Saturation field of competing exchange on the staggered dimer square lattice, J = (0.5, −1, 0.8)

Spins 1/2 sit on the infinite staggered dimer square lattice. Its 2D cell has two sites (A1, A2), and A2(−1,1) is A2 shifted by (−1,1) cells. Each cell's four bonds form three symmetry classes:
class 1, J₁ = 0.5: A1–A2 (making dimers)
class 2, J₂ = −1: A1–A2(−1,1) (making dimers)
class 3, J₃ = 0.8: A1–A2(−1,0), A1–A2(0,1) (making chains)
H = Σ J Sᵢ·Sⱼ − h Σ Sᶻᵢ counts each bond once, with ħ = 1. Bound h*, the least h at which the fully polarized state is a ground state.

Bounds are rounded outwards (lower ones down, upper ones up), and a tiny safety margin can shift even round values. Gaps come from the printed bounds.

Let p₁, p₂, p₃ average the singlet projector Π = 1/4 − S·S by class, and n average ν = 1/2 − Sᶻ. A cell's energy exceeds the polarized state's by −0.5 p₁ + p₂ − 1.6 p₃ + 2hn. Since 0 ≤ Πᵢⱼ ≤ νᵢ + νⱼ, and the antiferromagnetic couplings sum to 2.1 at A1, h* ≤ 2.1.

Give a magnon, or one flipped spin, the amplitudes u = 1, 1 on A1, A2, changing sign with each step along the first or second axis. A bond's Π is then (Δu)²/2, and by class Σ(Δu)² is 0, 0 and 2 × 2² = 8. So h* ≥ (0.8 × 8)/(2 × 2) = 8/5 = 1.6.

This optimized state lies below the polarized one for h under its entry, by interval arithmetic.
state | h* ≥
one magnon, with Bloch phases (114°, −114°) per cell | 1.682
A search for compact bound states of two, three or four magnons found none that beats one magnon.

Spread the coefficients of −0.5 p₁ + p₂ − 1.6 p₃ + 2hn over a cluster to make an operator W, perhaps with added terms whose weights cancel over equivalent places. If W ≥ 0, then summing its symmetry copies shows that no state lies below the polarized one, so h* ≤ h. Here is one of 12 clusters tried with tuned weights, the best trade-off of bound and simplicity in its size range:
I, a square: A1, A2, A1(1,0), A2(0,1)
The table has the best h at which a search by Newton's method certified each, to 0.001, with the number of free weights in brackets.
cluster | sites | equal weights | tuned weights | added pair terms | added three-site terms | gap relative to 1.682 | seconds
I | 4 | 2.001 | 1.683 (1) | none free | none free | 0.059% | 0.3

At h = 1.69, number the sites of I from 1 to 4 and share out these weights evenly:
Π, class 1, total −0.5: −0.5 over 1–2
Π, class 2, total 1: 1 over 3–4
Π, class 3, total −1.6: −1.6 over 1–4, 2–3
ν, total 3.38: 2.06 over 1, 2; 1.32 over 3, 4
With 1 to 4 flipped spins, W's lowest levels are 0.0027, 0.089, 1.4, 3.4. Interval Cholesky factorization proves W ≥ 0.0027 outside the polarized state, where it vanishes, so h* ≤ 1.69. The table's 1.683 comes from a separate certificate at that h, with the weights tuned to seven decimals.

The best upper bound is the table's entry for I with tuned weights, whose certificate isn't printed. So 1.682 ≤ h* ≤ 1.683. The two sides are only 0.001 apart.